Exactly solvable pieces for the SU(3) Heisenberg model on a bond-depleted simple cubic lattice, J = (1, 1, 1, 1)

SU(3) spins, each with three colours, sit on an infinite simple cubic lattice with 1/12 of its bonds removed. Its 3D cell has four sites (A, B1, B2, C), and A(1,0,0) is A shifted by (1,0,0) cells. Each cell's eleven bonds form four symmetry classes:
class 1, J₁ = 1: A–A(1,0,0) (making chains)
class 2, J₂ = 1: B1–B1(1,0,0), B2–B2(1,0,0) (making chains)
class 3, J₃ = 1: A–B1, A–B1(0,0,−1), A–B2, A–B2(0,1,0) (making sheets)
class 4, J₄ = 1: B1–C, B1–C(0,1,0), B2–C, B2–C(0,0,−1) (making sheets)
H = Σ J Pᵢⱼ counts each bond once, and Pᵢⱼ swaps two sites' colours. Bound the ground-state energy per site, e.

Decimal bounds are rounded outwards (lower ones down, upper ones up). Gaps and percentages come from the printed numbers.

Let pₖ be the mean of ⟨P⟩ over class k. The classes have 1/4, 1/2, 1 and 1 bonds per site, so e = (1/4)p₁ + (1/2)p₂ + p₃ + p₄. An operator inequality on a small piece, averaged over its symmetry copies, constrains p₁, p₂, p₃ and p₄ in any state. Minimizing e under such constraints gives a lower bound. A piece's sites are numbered as listed. The sum C of all swaps within a set equals Σ (column − row) over the boxes of its Young diagram, which has at most three rows, and subsets' diagrams combine by the Littlewood–Richardson rule. Diagrams are given by row lengths, in the order of the C terms.

Single bonds allow −1 ≤ p₁, p₂, p₃, p₄ ≤ 1, so e ≥ −11/4, with the optimum p = (−1, −1, −1, −1).

Stars.
(a) On the four-arm star {C, B1, B2, B1(0,−1,0), B2(0,0,1)}, P₁₂+P₁₃+P₁₄+P₁₅ = C(1…5) − C(2…5) has minimum −2, at [2,2,1] [2,2] (C = −2, 0) and [3,1,1] [3,1] (C = 0, 2), and next −1, at [4,1] [4] (C = 5, 6). Its four bonds of class 4 give 4p₄ ≥ −2, which the last optimum's −4 violates.
(b) On the six-arm star {A, B1, B2, A(1,0,0), A(−1,0,0), B1(0,0,−1), B2(0,1,0)}, P₁₂+P₁₃+P₁₄+P₁₅+P₁₆+P₁₇ = C(1…7) − C(2…7) has minimum −2, at [3,3,1] [3,3] (C = 1, 3), [4,2,1] [4,2] (C = 3, 5) and [5,1,1] [5,1] (C = 7, 9), and next −1. Its bonds 1–4, 1–5 (class 1) and 1–2, 1–3, 1–6, 1–7 (class 3) give 2p₁ + 4p₃ ≥ −2, which the last optimum's −6 violates.
(c) The six-arm star {B1, A, C, A(0,0,1), B1(1,0,0), B1(−1,0,0), C(0,1,0)} has the levels of (b). Its bonds 1–5, 1–6 (class 2), 1–2, 1–4 (class 3) and 1–3, 1–7 (class 4) give 2p₂ + 2p₃ + 2p₄ ≥ −2, which the last optimum's −6 violates.
By (a), (b) and (c), e = (1/8)(4p₄) + (1/8)(2p₁ + 4p₃) + (1/4)(2p₂ + 2p₃ + 2p₄) ≥ −1/4 − 1/4 − 1/2 = −1, now at p = (−1, −1/2, 0, −1/2).

Complete multipartite pieces.
(d) On the square {A, C, B1, B2} (opposite corners first), P₁₃+P₁₄+P₂₃+P₂₄ = C(1…4) − C(3,4) − C(1,2) has minimum −2, at [2,1,1] [2] [1,1] (C = −2, 1, −1) and [2,2] [2] [2] (C = 0, 1, 1), up to swapping like groups of sites, and next 0, for example at [2,1,1] [1,1] [1,1] (C = −2, −1, −1). Its bonds 1–3, 1–4 (class 3) and 2–3, 2–4 (class 4) give 2p₃ + 2p₄ ≥ −2, which the last optimum's −1 satisfies.
They gain nothing, as p = (−1, −1/2, 0, −1/2) still satisfies both inequalities kept for these pieces. The other is p₁ + p₂ + 2p₃ ≥ −2, from equal weights on the square {A, B1(1,0,0), B1, A(1,0,0)} (opposite corners first).

Trial states give upper bounds.
A group of n sites, antisymmetrized in n colours, has P = −1 inside. Between groups of n and m sites with s colours in common, ⟨P⟩ = s/(nm).
Colour {A, B1(0,0,−1)} with 1,2, {B1, A(0,0,1)} with 1,3, {B2, C(0,0,−1)} with 1,3 and {C, B2(0,0,1)} with 1,2, and repeat by (2,0,0), (1,0,−1) and (0,1,0). Then p₁ = 1/4, p₂ = 1/4, p₃ = (2 × (−1) + 6 × 1/4)/8 = −1/16 and p₄ = (2 × (−1) + 6 × 1/4)/8 = −1/16, so e ≤ 1/16 = 0.0625.
Colour {A, B2, C(0,0,−1)} with 1,2,3, {B1, C, B1(1,0,0)} with 1,2,3, {A(0,0,1), B2(0,0,1), B2(−1,0,1)} with 1,2,3 and {B1(0,0,1), C(0,0,1), A(0,0,2)} with 1,2,3, and repeat by (2,0,−1), (1,0,1) and (0,1,0). Then p₁ = 1/3, p₂ = (2 × (−1) + 4 × 1/3)/6 = −1/9, p₃ = (3 × (−1) + 9 × 1/3)/12 = 0 and p₄ = (3 × (−1) + 9 × 1/3)/12 = 0, so e ≤ 1/36 < 0.0278.
Random colours have e = 11/12, and the second state gains 8/9 on that.

Each row keeps the pieces above it, except in the last column. Gaps run from the exact fractions above to the 1/36 of the second state, relative to that gain.
pieces added | inequalities kept for these pieces (the strongest for each left side) | e ≥ | gap | e ≥ from these and single bonds
single bonds | 8 | −2.7500 | 313% | −2.7500
stars | 21 | −1.0000 | 116% | −1.0000
complete multipartite pieces | 2 | −1.0000 | 116% | −1.7500
The last column also rests on:
  for complete multipartite pieces, e = (1/4)p₁ + (1/2)p₂ + (1/2)(2p₃ + 2p₄) ≥ −1/4 − 1/2 − 1 = −7/4
Of the inequalities kept in all rows together, 18 aren't printed above, as no bound in the table needs them.

So −1.0000 ≤ e ≤ 0.0278. The second state leaves slack 2 in (a), 8/3 in (b) and 16/9 in (c). Multiplied by 1/8, 1/8 and 1/4, that is 24%, 32% and 43% of the gap of 37/36 (99% in all, owing to rounding). With e ≤ 1/36, single bonds and the lettered inequalities force p₄ ≥ −0.500.

With unweighted pieces alone, the bound depends on the number of colours as follows:
colours | inequalities that decide | e ≥
2 | 4p₄ ≥ −1 (four-arm star); 2p₁ + 4p₃ ≥ −1 (six-arm star); 2p₂ + 2p₃ + 2p₄ ≥ −1 (six-arm star) | −1/2
3 | 4p₄ ≥ −2 (four-arm star); 2p₁ + 4p₃ ≥ −2 (six-arm star); 2p₂ + 2p₃ + 2p₄ ≥ −2 (six-arm star) | −1
4 | 4p₄ ≥ −3 (four-arm star); 2p₁ + 4p₃ ≥ −3 (six-arm star); 2p₂ + 2p₃ + 2p₄ ≥ −3 (six-arm star) | −3/2
5 | p₄ ≥ −1 (bond); 2p₁ + 4p₃ ≥ −4 (six-arm star); 2p₂ + 2p₃ + 2p₄ ≥ −4 (six-arm star) | −2
6 | p₄ ≥ −1 (bond); 2p₁ + 4p₃ ≥ −5 (six-arm star); 2p₂ + 2p₃ + 2p₄ ≥ −5 (six-arm star) | −19/8
8 | p₁ ≥ −1 (bond); p₂ ≥ −1 (bond); p₃ ≥ −1 (bond); p₄ ≥ −1 (bond) | −11/4